Density-matrix bounds for HPOPH as it twists about P1–O, (6e, 6o)

The model geometry is planar C2v, with these bond lengths in Å: each P–O 1.63; P1–H1, P2–H2 1.44. Angles: P2–O–P1 149°, H1–P1–O 97°. Dihedral: P2–O–P1–H1 0°. From there the two halves turn rigidly about P1–O, until the dihedral H1–P1–O–P2 is θ = 0°, 30°, 60°, 90°, 120°, 150° and 180°. At each point H is the Coulomb Hamiltonian of 6 electrons in the 6 natural orbitals of a singlet CASSCF/cc-pVDZ solution, with 17 inner orbitals kept full. This finite model is defined by its integrals in double precision, and its lower bounds say nothing about the continuum.

Orbitals at 0° (main atomic weights):
1: σ(P1–O); O 2p 56%, P1 3p 26%
2: σ(P1–H1); H1 1s 50%, P1 3p 41%
3: nonbonding π; P1 3p 50%, P2 3p 50%
4: π*(P–O); P1 3p 43%, P2 3p 43%
5: σ*(P1–H1); H1 1s 44%, P1 3p 38%
6: σ*(P1–O); P1 3p 49%, O 2p 13%, non-valence 25%

E(θ) is H's lowest singlet eigenvalue, in millihartree (mEh) from −757.392 hartree. The correlation energy will mean its depth below the restricted Hartree–Fock solution of H that is reached from Φ, the closed-shell determinant of these orbitals with most weight in that state. How do the lower bounds hold up along this path, and do MP2 or coupled cluster fall below them?

Energy bounds are rounded outwards (lower ones down, upper ones up), and MP2, CCSD and CCSD(T) energies towards E. The bounds' gaps, and the percentages that follow, come from the printed numbers.

⟨H⟩ is linear in the one- and two-electron density matrices (the moments), so its minimum under conditions that every state obeys is a lower bound, here certified in interval arithmetic. The minimizing moments are called the optimum. With annihilators a, occupations n = a†a and their total N, ⟨B†B⟩ ≥ 0 for any linear combination B of monomials aa (D), a†a† (Q) or a†a (G). For aaa (T1) or a†aa (T2), the three-electron terms cancel in ⟨B†B + BB†⟩ ≥ 0. The moments are spin-invariant, and obey the sum rules ⟨X(N − 6)⟩ = ⟨XS_z⟩ = 0 for X = 1 or a†a.

Full CI gives the trial state Ψ, which is numerically exact, so the gaps below are the lower bounds' own slack.
θ | natural occupations | weight of Φ | correlation energy | E ≤
0° | 1.99 1.98 1.48 0.52 0.02 0.01 | 0.72 | 105 | −106.096
30° | 1.99 1.98 1.43 0.57 0.02 0.01 | 0.70 | 109 | −103.529
60° | 1.98 1.98 1.28 0.72 0.02 0.01 | 0.63 | 123 | −97.846
90° | 1.98 1.98 1.01 0.99 0.02 0.01 | 0.49 | 151 | −94.368
120° | 1.98 1.98 1.27 0.73 0.02 0.01 | 0.62 | 124 | −96.856
150° | 1.98 1.98 1.43 0.57 0.02 0.01 | 0.70 | 110 | −101.886
180° | 1.98 1.98 1.48 0.52 0.02 0.01 | 0.72 | 105 | −104.162

Lower bounds, with each gap as a share of the correlation energy:
θ | DQ | DQG | DQG+T1 | DQG+T1+T2
0° | −169.8 (61%) | −108.38 (2.2%) | −106.442 (0.33%) | −106.113 (0.016%)
30° | −165.8 (57%) | −105.75 (2.0%) | −103.886 (0.33%) | −103.545 (0.015%)
60° | −158.9 (50%) | −99.788 (1.6%) | −98.156 (0.25%) | −97.860 (0.011%)
90° | −154.0 (39%) | −95.903 (1.0%) | −94.592 (0.15%) | −94.377 (0.0060%)
120° | −155.3 (47%) | −98.608 (1.4%) | −97.098 (0.20%) | −96.867 (0.0089%)
150° | −160.1 (53%) | −103.857 (1.8%) | −102.144 (0.23%) | −101.897 (0.010%)
180° | −163.2 (56%) | −106.22 (2.0%) | −104.412 (0.24%) | −104.176 (0.013%)
mean seconds | 0.1 | 0.2 | 0.4 | 2.2

Next is the DQG optimum, uncertified. An eigenvalue is the least value of a condition's mean square over B with coefficients of norm 1 (– if above −10⁻⁵).
θ | DQG gap | largest difference from Ψ's occupations | T1 eigenvalue | T2 eigenvalue | gap closed by T1
0° | 2.284 | 0.0066 | −0.0049 | −0.0074 | 85%
30° | 2.221 | 0.0072 | −0.0051 | −0.0076 | 84%
60° | 1.942 | 0.0096 | −0.0053 | −0.0079 | 84%
90° | 1.535 | 0.0012 | −0.0055 | −0.0084 | 85%
120° | 1.752 | 0.010 | −0.0051 | −0.0077 | 86%
150° | 1.971 | 0.0068 | −0.0053 | −0.0077 | 87%
180° | 2.058 | 0.0055 | −0.0049 | −0.0074 | 88%

At 0°, where the DQG gap is largest in mEh, Ψ has the leading weights |222000⟩ 0.724, |220200⟩ 0.256, |202020⟩ 0.0069 (digits are occupations of that point's natural orbitals, in order). The DQG optimum violates T2, for example on orbitals 2 [σ(P1–H1)], 3 [nonbonding π], 4 [π*(P–O)] and 5 [σ*(P1–H1)]. Take B₁ = a†₂↓a₃↓a₃↑ and B₂ = a†₅↑a₄↑a₃↑ (braces are anticommutators).
rounded mean of | Ψ | DQG
{B₁†, B₁} = (1−n₂↓)n₃↑n₃↓ + n₂↓(1−n₃↑)(1−n₃↓) = n₂↓ − n₂↓n₃↑ − n₂↓n₃↓ + n₃↑n₃↓ | 0.2664 | 0.2634
{B₂†, B₂} = n₃↑n₄↑(1−n₅↑) + (1−n₃↑)(1−n₄↑)n₅↑ | 0.0008 | −0.0002
{B₁†, B₂} = [n₃↑ + (1−n₃↑)]a†₃↓a†₅↑a₄↑a₂↓ = a†₃↓a†₅↑a₄↑a₂↓ | 0.0110 | 0.0163
The last column's −0.0002 for B₂ is already impossible, and the cross term makes it worse. For B = B₁ − 10B₂, ⟨B†B + BB†⟩ = 0.2634 − 100×0.0002 − 20×0.0163 = −0.0826, against 0.1264 in Ψ. Alone, this 2×2 block gives E ≥ −108.28, closing 4.4% of the gap.

That optimum also violates T1, for example on orbitals 2 [σ(P1–H1)], 3 [nonbonding π], 4 [π*(P–O)] and 5 [σ*(P1–H1)]. Take B₁ = a₅↑a₃↓a₃↑ and B₂ = a₄↑a₃↑a₂↓.
rounded mean of | Ψ | DQG
{B₁†, B₁} = n₃↑n₃↓n₅↑ + (1−n₃↑)(1−n₃↓)(1−n₅↑) = 1 − n₃↑ − n₃↓ − n₅↑ + n₃↑n₃↓ + n₃↑n₅↑ + n₃↓n₅↑ | 0.2665 | 0.2624
{B₂†, B₂} = n₂↓n₃↑n₄↑ + (1−n₂↓)(1−n₃↑)(1−n₄↑) | 0.0008 | 0.0001
{B₁†, B₂} = −[n₃↑ + (1−n₃↑)]a†₃↓a†₅↑a₄↑a₂↓ = −a†₃↓a†₅↑a₄↑a₂↓ | −0.0110 | −0.0163
In the last column the cross term's size exceeds the Cauchy–Schwarz limit √(0.2624×0.0001) = 0.0051. For B = B₁ + 11B₂, ⟨B†B + BB†⟩ = 0.2624 + 121×0.0001 − 22×0.0163 = −0.0841, against 0.1213 in Ψ. Alone, this 2×2 block gives E ≥ −108.32, closing 2.6% of the gap.

At 90°, Ψ has the leading weights |222000⟩ 0.494, |220200⟩ 0.486, |202020⟩ 0.0052. The DQG optimum violates T2, for example on orbitals 1 [σ(P1–O)] and 3, 4 [nonbonding]. Take B₁ = a†₃↓a₄↑a₃↑ and B₂ = a†₁↓a₃↑a₁↑.
rounded mean of | Ψ | DQG
{B₁†, B₁} = n₃↑(1−n₃↓)n₄↑ + (1−n₃↑)n₃↓(1−n₄↑) = n₃↓ − n₃↑n₃↓ + n₃↑n₄↑ − n₃↓n₄↑ | 0.0012 | 0.0002
{B₂†, B₂} = n₁↑(1−n₁↓)n₃↑ + (1−n₁↑)n₁↓(1−n₃↑) | 0.0004 | 0.0000
{B₁†, B₂} = −[n₃↑ + (1−n₃↑)]a†₁↓a†₄↑a₃↓a₁↑ = −a†₁↓a†₄↑a₃↓a₁↑ | 0.0000 | −0.0016
In the last column B₂ has a mean square of about zero, which by Cauchy–Schwarz leaves no room for such a cross term. For B = B₁ + B₂, ⟨B†B + BB†⟩ = 0.0002 + 0.0000 − 2×0.0016 = −0.0030, against 0.0016 in Ψ. Alone, this 2×2 block, the better of two tried, gives E ≥ −95.859, closing 2.9% of the gap.

At 180°, Ψ has the leading weights |222000⟩ 0.725, |220200⟩ 0.255, |202020⟩ 0.0081. The DQG optimum violates T2, for example on orbitals 2 [σ(P1–H1)], 3 [nonbonding π], 4 [π*(P–O)] and 5 [σ*(P1–H1)]. Take B₁ = a†₃↓a₂↓a₂↑ and B₂ = a†₄↑a₅↑a₂↑.
rounded mean of | Ψ | DQG
{B₁†, B₁} = n₂↑n₂↓(1−n₃↓) + (1−n₂↑)(1−n₂↓)n₃↓ = n₃↓ + n₂↑n₂↓ − n₂↑n₃↓ − n₂↓n₃↓ | 0.2652 | 0.2631
{B₂†, B₂} = n₂↑(1−n₄↑)n₅↑ + (1−n₂↑)n₄↑(1−n₅↑) | 0.0010 | −0.0004
{B₁†, B₂} = [n₂↑ + (1−n₂↑)]a†₂↓a†₄↑a₅↑a₃↓ = a†₂↓a†₄↑a₅↑a₃↓ | 0.0120 | 0.0173
The last column's −0.0004 for B₂ is already impossible, and the cross term makes it worse. For B = B₁ − 9B₂, ⟨B†B + BB†⟩ = 0.2631 − 81×0.0004 − 18×0.0173 = −0.0807, against 0.1302 in Ψ. Alone, this 2×2 block, the better of two tried, gives E ≥ −106.123, closing 4.7% of the gap.

MP2, CCSD (iterated from the CISD amplitudes) and CCSD(T) are floating-point values for the same H, on the restricted Hartree–Fock solution that Φ relaxes to. A value below a lower bound is marked with the first rung that shows it. A ? means that the printed bounds do not decide. Unmarked values lie above E.
θ | HOMO–LUMO gap (hartree) | MP2 | CCSD | CCSD(T)
0° | 0.23 | −57.9 | −105.44 | −106.080
30° | 0.22 | −52.2 | −102.83 | −103.539 ?
60° | 0.20 | −35.8 | −97.23 | −97.977 < DQG+T1+T2
90° | 0.17 | −11.3 | −93.97 | −94.77 < DQG+T1
120° | 0.20 | −34.1 | −96.32 | −96.997 < DQG+T1+T2
150° | 0.22 | −50.1 | −101.25 | −101.915 < DQG+T1+T2
180° | 0.23 | −55.6 | −103.55 | −104.166 ?
CCSD(T) is below this H's exact energy at 60°, 90°, 120° and 150°, at 90° by at least −94.377 − (−94.77) = 0.393 mEh (0.26% of the correlation energy).

One point's lower bound and another's upper bound enclose E(90°) − E(0°), which the trial energies put at 11.728.
conditions | at least | at most | width over that
DQG | −95.903 − (−106.096) = 10.193 | −94.368 − (−108.38) = 14.012 | 33%
DQG+T1 | −94.592 − (−106.096) = 11.504 | −94.368 − (−106.442) = 12.074 | 4.9%
DQG+T1+T2 | −94.377 − (−106.096) = 11.719 | −94.368 − (−106.113) = 11.745 | 0.22%
DQG+T1 proves that 0° is the lowest of these points in this orbital space, whereas DQG cannot rule out 180°.